Local energies of the spin-1 XY chain with single-ion anisotropy and a field along z

Each site n ∈ ℤ has a spin Sₙ of length 1 (ħ = 1), and

H = Σₙ [−SˣₙSˣₙ₊₁ − 0.5 (SʸₙSʸₙ₊₁ + Sᶻₙ) + 2 (Sᶻₙ)²].

Bound the ground-state energy per site, e, by Barta's inequality with Jastrow functions.

Bounds are rounded outwards (lower ones down, upper ones and ⟨H⟩ up), but values after ≈ are rounded to the nearest. Gaps come from the printed bounds.

No off-diagonal element in the z basis is positive. The ground state is then nonnegative, so for any ψ > 0, e is an average of the local energy Hψ/ψ per site over configurations, and at least its minimum. For spins of length s and z component m, put ψ = φ Π √binomial(2s, s + m). A step from m to m ± 1 then contributes s ∓ m in place of a square root. In patterns, +, 0 and − are m = 1, 0 and −1.

For φ = 1 the local energy is 1 on the repeated pattern +, −1 on 0, 2 on −, −0.25 on +0, −0.5 on +00 and −0.625 on +000, and a search of all patterns finds nothing lower than −1.

For φ = Πₙ u^((Sᶻₙ)²), lowering Sᶻₙ and lowering Sᶻₙ₊₁ multiplies φ by u^(−2Sᶻₙ − 2Sᶻₙ₊₁ + 2); lowering Sᶻₙ and raising Sᶻₙ₊₁, by u^(−2Sᶻₙ + 2Sᶻₙ₊₁ + 2) (with the values before the move).

pattern | local energy | at u = 7/9
+ | 1.5 − 0.5u⁻² | 0.6735
0 | −u² | −0.6049
− | 2.5 − 0.5u⁻² | 1.6735
+0 | −0.25 | −0.2500
+− | 2 − 1.5u⁻² | −0.4796
+000 | −0.125 − 0.5u² | −0.4275

Each piece of the local energy depends on at most two consecutive spins, so a configuration is a path through overlapping words, and the lowest is a cycle. The table shows a few, including the lowest from a search of them all, the pattern 0, so e ≥ −49/81 ≈ −0.6049.

For φ = Πₙ u^(Sᶻₙ) v^((Sᶻₙ)²) w^(SᶻₙSᶻₙ₊₁), lowering Sᶻₙ and lowering Sᶻₙ₊₁ multiplies φ by u⁻² v^(−2Sᶻₙ − 2Sᶻₙ₊₁ + 2) w^(−Sᶻₙ₋₁ − Sᶻₙ − Sᶻₙ₊₁ − Sᶻₙ₊₂ + 1); lowering Sᶻₙ and raising Sᶻₙ₊₁, by v^(−2Sᶻₙ + 2Sᶻₙ₊₁ + 2) w^(−Sᶻₙ₋₁ + Sᶻₙ − Sᶻₙ₊₁ + Sᶻₙ₊₂ − 1).

pattern | local energy | at u = 8/7, v = 2/3, w = 9/10
+ | 1.5 − 0.5u⁻²v⁻²w⁻³ | 0.3185
0 | −0.125(u⁻²v²w + u²v²w) − 0.75v²w⁻¹ | −0.4740
− | 2.5 − 0.5u²v⁻²w⁻³ | 0.4844
+0 | 0.75 − 0.25u⁻²w⁻¹ − 0.75w | −0.1377
+− | 2 − 1.5v⁻²w³ | −0.4604
++− | 11/6 − (1/6)u⁻²v⁻²w − v⁻²w | −0.4501
++−− | 2 − 0.125(u⁻²v⁻²w + u²v⁻²w) − 0.75v⁻²w⁻¹ | −0.3994

With words of four spins, the search finds no cycle below the pattern 0, so e ≥ −0.4740.

A matrix-product state of bond dimension 32 gives e ≤ −0.320. Each row below optimizes one factor for every product of z components of its type. The factors printed above were simplified, so a row of the same type can do better. A gap is the distance to −0.320 as a fraction of that bound's depth below the infinite-temperature energy of 4/3.

products | factors | e ≥ | gap | some lowest patterns | ⟨H⟩ in ψ | time
one site | 2 | −0.582 | 16% | 0, +− | −0.194 | 0.01 s
pairs, distance ≤ 1 | 3 | −0.468 | 9.0% | 0, ++−, ++−− | −0.278 | 0.01 s
pairs, distance ≤ 2 | 4 | −0.449 | 7.8% | 0, −, +− | −0.285 | 0.01 s
pairs, distance ≤ 3 | 5 | −0.448 | 7.7% | +, 0, − | −0.284 | 0.05 s
pairs, distance ≤ 4 | 6 | −0.448 | 7.7% | +, 0, − | not computed | 0.4 s
degree ≤ 4, distance ≤ 2 | 14 | −0.369 | 3.0% | 0, +−, ++0 | −0.308 | 0.08 s
degree ≤ 4, distance ≤ 3 | 27 | −0.358 | 2.3% | 0, ++00, ++−+− | −0.310 | 0.7 s

So local energies and that state give −0.358 ≤ e ≤ −0.320. The lower bound comes from the optimized factors of the row “degree ≤ 4, distance ≤ 3”, by a separate certificate that is not printed. For comparison, locally translation-invariant density matrices on four spins give e ≥ −0.352 (0.08 s), a gap of 0.032, which is 1.2 times narrower than the 0.038 of local energies. Altogether, with those density matrices, −0.352 ≤ e ≤ −0.320.